Rydberg blockade on a 14-site patch of the kagome lattice, at detuning Δ = 2

14 atoms sit on a triangular grid of spacing 1 (dots are empty):
   .   1   .   .
 .   .   2   .
   .   3   4   5
 .   6   .   7
   8   9  10   .
11   .  12   .
   .  13  14   .
A radius of 1.3 blockades 19 pairs: 1–2, 2–3, 2–4, 3–4, 3–6, 4–5, 4–7, 5–7, 6–8, 6–9, 7–10, 8–9, 8–11, 9–10, 9–12, 10–12, 12–13, 12–14, 13–14. No such pair may be doubly excited. In units of half the Rabi frequency, H = −Σ σˣᵢ − Δk on the allowed configurations, where k counts excited atoms and Δ = 2. Bound the lowest energy E₀.

Bounds, including those on Hψ/ψ, ⟨k⟩ and the cliques' levels, are rounded outwards (lower ones down, upper ones up). Widths come from the printed bounds.

Keeping the blockade only inside the cliques {1,2}, {3,6}, {4,5,7}, {8,11}, {9,10}, {12,13,14} enlarges the space, which can only lower the energy. Each clique is then a superatom whose drive grows as √size, with lowest level −(2 + √(4 + 4×3))/2 = −3 and −(2 + √(4 + 4×2))/2 > −2.733, so E₀ ≥ −2×3 − 4×2.733 = −16.932.

Off-diagonal elements are ≤ 0, so E₀ ≥ min Hψ/ψ for any ψ > 0 (Barta). The N(k) configurations with k excitations leave at most F(k) atoms free to be excited. Take ψ = 1.15ᵏ. Then Hψ/ψ (last column) is lowest for an excited set that leaves the most free:
k | N | such a set | its free atoms | F | −k/1.15 − 2k − 1.15F ≥
0 | 1 | {} | {1…14} | 14 | −16.1
1 | 14 | {1} | {3…14} | 12 | −16.67
2 | 72 | {1,11} | {3…7,9,10,12,13,14} | 10 | −17.24
3 | 170 | {1,3,5} | {8…14} | 7 | −16.66
4 | 189 | {1,3,5,11} | {9,10,12,13,14} | 5 | −17.23
5 | 90 | {1,3,5,8,10} | {13,14} | 2 | −16.65
6 | 14 | {1,3,5,8,10,13} | {} | 0 | −17.22
So this ψ gives E₀ ≥ −17.24. From above, ψ = 1.7ᵏ weights the rows by N×2.89ᵏ ≈ 1, 40.5, 601, 4103, 13,184, 18,144, 8157. The unrounded weights give ⟨k⟩ ≥ 4.6562, so E₀ ≤ −(2 + 2/1.7)⟨k⟩ ≤ −14.79.

Now let ψ be any function of k. Barta gives E₀ ≥ −16.94 if every ratio r(k) = ψ(k+1)/ψ(k) has F(k)r(k) ≤ 16.94 − 2k − k/r(k−1). Rounding each down:
  r(0) = 16.94/14 → 1.21
  r(1) = (16.94 − 2 − 1/1.21)/12 → 1.176
  r(2) = (16.94 − 4 − 2/1.176)/10 → 1.123
  r(3) = (16.94 − 6 − 3/1.123)/7 → 1.181
  r(4) = (16.94 − 8 − 4/1.181)/5 → 1.11
  r(5) = (16.94 − 10 − 5/1.11)/2 → 1.217
and finally 16.94 − 12 − 6/1.217 ≈ 0.0098 ≥ 0. This is a tridiagonal eigenproblem with squared off-diagonals (k+1)F(k) = 14, 24, 30, 28, 25, 12. Rayleigh's upper bound replaces F(k) by its mean (k+1)N(k+1)/N(k), giving 14, 2²×72/14 ≈ 20.6, 3²×170/72 ≈ 21.3, 4²×189/170 ≈ 17.8, 5²×90/189 ≈ 11.9, 6²×14/90 ≈ 5.60.

Or each excited atom brings its own factor:
atoms | neighbours | factor | true occupation ≈
1 | 1: {2} | 1.64 | 0.76
11 | 11: {8} | 1.67 | 0.75
5 | 5: {4,7} | 1.29 | 0.69
13, 14 | 13: {12,14} | 1.31 | 0.39
2 | 2: {1,3,4} | 0.97 | 0.06
3 | 3: {2,4,6} | 1.38 | 0.46
6 | 6: {3,8,9} | 1.28 | 0.32
7 | 7: {4,5,10} | 1.08 | 0.05
8 | 8: {6,9,11} | 0.93 | 0.07
10 | 10: {7,9,12} | 1.54 | 0.63
4 | 4: {2,3,5,7} | 0.84 | 0.07
9 | 9: {6,8,10,12} | 1.03 | 0.16
12 | 12: {9,10,13,14} | 0.31 | 0.01
Of the 550 configurations, none is worse than the first of these three:
  {2,5,6,10,11,13} excited, none free: −12 − 1/0.97 − 1/1.29 − 1/1.28 − 1/1.54 − 1/1.67 − 1/1.31 ≥ −16.599
  {1,3,5,8,10,13} excited, none free: −12 − 1/1.64 − 1/1.38 − 1/1.29 − 1/0.93 − 1/1.54 − 1/1.31 ≥ −16.598
  {1,3,7,9,11,13} excited, none free: −12 − 1/1.64 − 1/1.38 − 1/1.08 − 1/1.03 − 1/1.67 − 1/1.31 ≥ −16.594
So E₀ ≥ −16.599, against −17.24 with one factor.

Barta's and Rayleigh's bounds, each optimized separately, with parameters counted after symmetry and widths relative to the 3.5758 that driving provably gains below −12:
  ψ(k), from the two tridiagonal eigenvalues (6 parameters): [−16.9363, −14.8510], 58%
  a factor per excited atom (13 parameters): [−16.5915, −15.5021], 30%
  × a function of k (18 parameters): [−16.2534, −15.5052], 21%
  × a factor per free atom (27 parameters, 0.2 s): [−15.7689, −15.5668], 5.7%
  × pair factors at distance 2 in the blockade graph (40 parameters, 0.2 s): [−15.7521, −15.5677], 5.2%
  eigenvector (all 550 configurations): [−15.5759, −15.5758]

Eigenvectors also give E₀ ≥ −14.3982 at Δ = 1.75 and −16.7968 at 2.25. By concavity in Δ, the ground state's ⟨k⟩ lies between 4(15.5758 − 14.3982) = 4.7104 and 4(16.7968 − 15.5758) = 4.884.